Four spin-½ fermions in a box, in one dimension

Four spin-½ fermions (ħ = m = 1) move in the continuum between hard walls at x = ±4. They have the softened dipolar repulsion w(r) = 2/(r² + 0.5625)^(3/2). E is the lowest singlet, and E′ the lowest triplet.

Bounds, including those on w, one-particle levels and Onsager's cost, are rounded outwards (lower ones down, upper ones up). Gaps come from the printed numbers.

The lowest one-particle levels are:
orbital | free wavenumber | energy | certified at least
1 | (1/8)π | 0.077 | 0.077
2 | (1/4)π | 0.308 | 0.308
3 | (3/8)π | 0.694 | 0.693
4 | (1/2)π | 1.234 | 1.233
5 | (5/8)π | 1.928 | 1.927
6 | (3/4)π | 2.776 | 2.775
Dropping w gives E ≥ 2 × 0.077 + 2 × 0.308 = 0.770, and w ≥ w(8) ≥ 0.003 for each of six pairs raises that to 0.788.

Onsager: w is positive definite, so the four particles with countercharges 0.6, 0.7, 0.7 and 0.6 at −2.75, −1, 1 and 2.75 have energy ≥ 0, self-terms included. In place of their repulsion, v gains 0.6w(|x + 2.75|) + 0.7w(|x + 1|) + 0.7w(|x − 1|) + 0.6w(|x − 2.75|), at a cost of ½(4 + 0.6² + 0.7² + 0.7² + 0.6²)w(0) + 0.84w(1.75) + 0.49w(2) + 0.84w(3.75) + 0.36w(5.5) ≤ 13.890. The new levels give E ≥ 2 × 2.464 + 2 × 2.671 − 13.890 = −3.620, worse than dropping w.

A preliminary trial state gives E ≤ 3.64. Bazley's inequality w ≥ P[P(w + c)⁻¹P]⁻¹P − c holds for any projection P and shift c > 0. If P keeps the orbital products with energy under the cutoff 3.64 + 6c, all others stay at or above 3.64, and a finite matrix gives the bound. Projected singly, the pairs in the orbitals (1,1,2,2), even or odd under exchange, would trade means for harmonic means:
pair | number | ⟨w⟩ | 1/⟨1/(w + 0.02)⟩ − 0.02
(1,1) even | 1 | 1.224 | 0.181
(1,2) odd | 3 | 0.868 − 0.690 ≈ 0.178 | 0.058
(1,2) even | 1 | 0.868 + 0.690 ≈ 1.558 | 0.326
(2,2) even | 1 | 1.094 | 0.075
First order is about 0.770 + 1.224 + 3 × 0.178 + 1.558 + 1.094 ≈ 5.180. The cutoff 3.76 keeps 33 singlets and gives 3.105. The best trial state's main configurations in the first eight orbitals have these uncertified weights.
orbitals | energy | in that matrix's lowest state | in the best trial state
(1,1,2,2) | 2 × 0.077 + 2 × 0.308 = 0.770 | 0.5521 | 0.4730
(1,1,3,3) | 2 × 0.077 + 2 × 0.693 = 1.540 | 0.1026 | 0.0834
(1,1,2,4) | 2 × 0.077 + 0.308 + 1.233 = 1.695 | 0.0762 | 0.0649
(1,2,3,4) | 0.077 + 0.308 + 0.693 + 1.233 = 2.311 | 0.0748 | 0.0629
(1,2,2,3) | 0.077 + 2 × 0.308 + 0.693 = 1.386 | 0.0368 | 0.0482
(1,1,2,6) | 2 × 0.077 + 0.308 + 2.775 = 3.237 | 0.0205 | 0.0320
(2,2,4,4) | 2 × 0.308 + 2 × 1.233 = 3.082 | 0.0134 | 0.0305
all others | – | 0.1236 | 0.2051

Rayleigh–Ritz gives upper bounds, and gaps are relative to w's effect, 2.81.
c | cutoff | states | lower | upper | gap | time
0.02 | 3.76 | 33 | 3.10 | 3.92 | 29% | 0.13 s
0.3 | 5.44 | 81 | 3.48 | 3.67 | 6.8% | 0.16 s
1 | 9.64 | 286 | 3.568 | 3.585 | 0.60% | 0.31 s
2 | 15.64 | 813 | 3.5789 | 3.5810 | 0.075% | 1.2 s
At the fixed cutoff 9.64, c = 0.05 gives 3.545, c = 0.5 gives 3.563, c = 1 gives 3.568 and c = 1.1 gives only the omitted states' 9.64 − 6 × 1.1 = 3.04. Altogether 3.5789 ≤ E ≤ 3.5810.

The same method encloses the other states.
state | bound without w | main orbitals and weight | lower | upper | minus E
lowest triplet | 1.155 | (1,1,2,3), 55% | 3.6598 | 3.6633 | [0.0788, 0.0844]
lowest quintet | 2.311 | (1,2,3,4), 90% | 3.89081 | 3.89104 | [0.30981, 0.31214]
The ratio of the quintet's excitation energy to the triplet's lies in [3.67, 3.97].

Other repulsions give:
w | E | E′ − E
0.2/(r² + 0.5625)^(3/2) | [1.18775, 1.18857] | [0.31963, 0.32235]
0.5/(r² + 0.5625)^(3/2) | [1.7335, 1.7363] | [0.2423, 0.2508]
1/(r² + 0.5625)^(3/2) | [2.4802, 2.4840] | [0.1579, 0.1714]
3/(r² + 0.5625)^(3/2) | [4.3912, 4.3943] | [0.0287, 0.0508]